An entropy bound for a polygonal well

(a) A particle in the plane has H = −∇² + N² (ħ²/2m = 1), where N = max[|2y − 3x|, |−2y|]. Enclose its lowest energy E₀.
(b) As in (a), with N = max[|y − 6x|, |−2y|, |3x − 2y|].

Bounds are rounded outwards (lower ones down, upper ones up). Percentage gaps come from the rounded numbers as printed.

(a) Cut the polygon N ≤ 1 into triangles from the origin, which come in opposite pairs. Half of the polygon's sides are
  2y − 3x = 1 from (0, 1/2) to (−2/3, −1/2): area 1/6, |∇N|² = 13
  −2y = 1 from (−2/3, −1/2) to (0, −1/2): area 1/6, |∇N|² = 4
So its area is A = 2(1/6 + 1/6) = 2/3, and |∇N|² has the mean μ = 2(13/6 + 2/3)/(2/3) = 17/2.

The logarithmic Sobolev inequality and Gibbs's principle give βE₀ ≥ 2 + ln(πβ/Z) for every β > 0, where Z = ∫exp(−βN²) = A/β. The best β makes the right side 2. The logarithmic Sobolev bound is E₀ ≥ 2√(π/A) = 2√(3π/2) = √6·√π > 4.34.

A maximum exceeds an average, so N² ≥ (4/5)(2y − 3x)² + (1/5)(−2y)² = 36x²/5 − 48xy/5 + 4y². With that oscillator's matrix M, E₀ ≥ √(tr M + 2√det M) = √(56/5 + 2√(144/25)) = 4, which is worse.

The state exp(−aN²/2) has the energy μa + 1/a. The best width of the trial state gives E₀ ≤ 2√μ = 2√(17/2) = √34 < 5.84.

So 4.34 ≤ E₀ ≤ 5.84, a gap of 26% of the upper bound. A grid gives about 4.85 (uncertified).

(b) Half of the polygon's sides are
  y − 6x = 1 from (−1/9, 1/3) to (−1/4, −1/2): area 5/72, |∇N|² = 37
  −2y = 1 from (−1/4, −1/2) to (0, −1/2): area 1/16, |∇N|² = 4
  3x − 2y = 1 from (0, −1/2) to (1/9, −1/3): area 1/36, |∇N|² = 13
So its area is A = 2(5/72 + 1/16 + 1/36) = 23/72, and |∇N|² has the mean μ = 2(185/72 + 1/4 + 13/36)/(23/72) = 458/23.

The logarithmic Sobolev bound is E₀ ≥ 2√(π/A) = 2√(72π/23) = 12√46·√π/23 > 6.27.

A maximum exceeds an average, so N² ≥ (7/8)(y − 6x)² + (1/8)(−2y)² = 63x²/2 − 21xy/2 + 11y²/8. With that oscillator's matrix M, E₀ ≥ √(tr M + 2√det M) = √(263/8 + 2√(63/4)) = √(263/8 + 3√7) > 6.38, which is better.

The best width of the trial state gives E₀ ≤ 2√μ = 2√(458/23) = 2√10534/23 < 8.93.

So 6.38 ≤ E₀ ≤ 8.93, a gap of 29% of the upper bound. A grid gives about 7.52 (uncertified).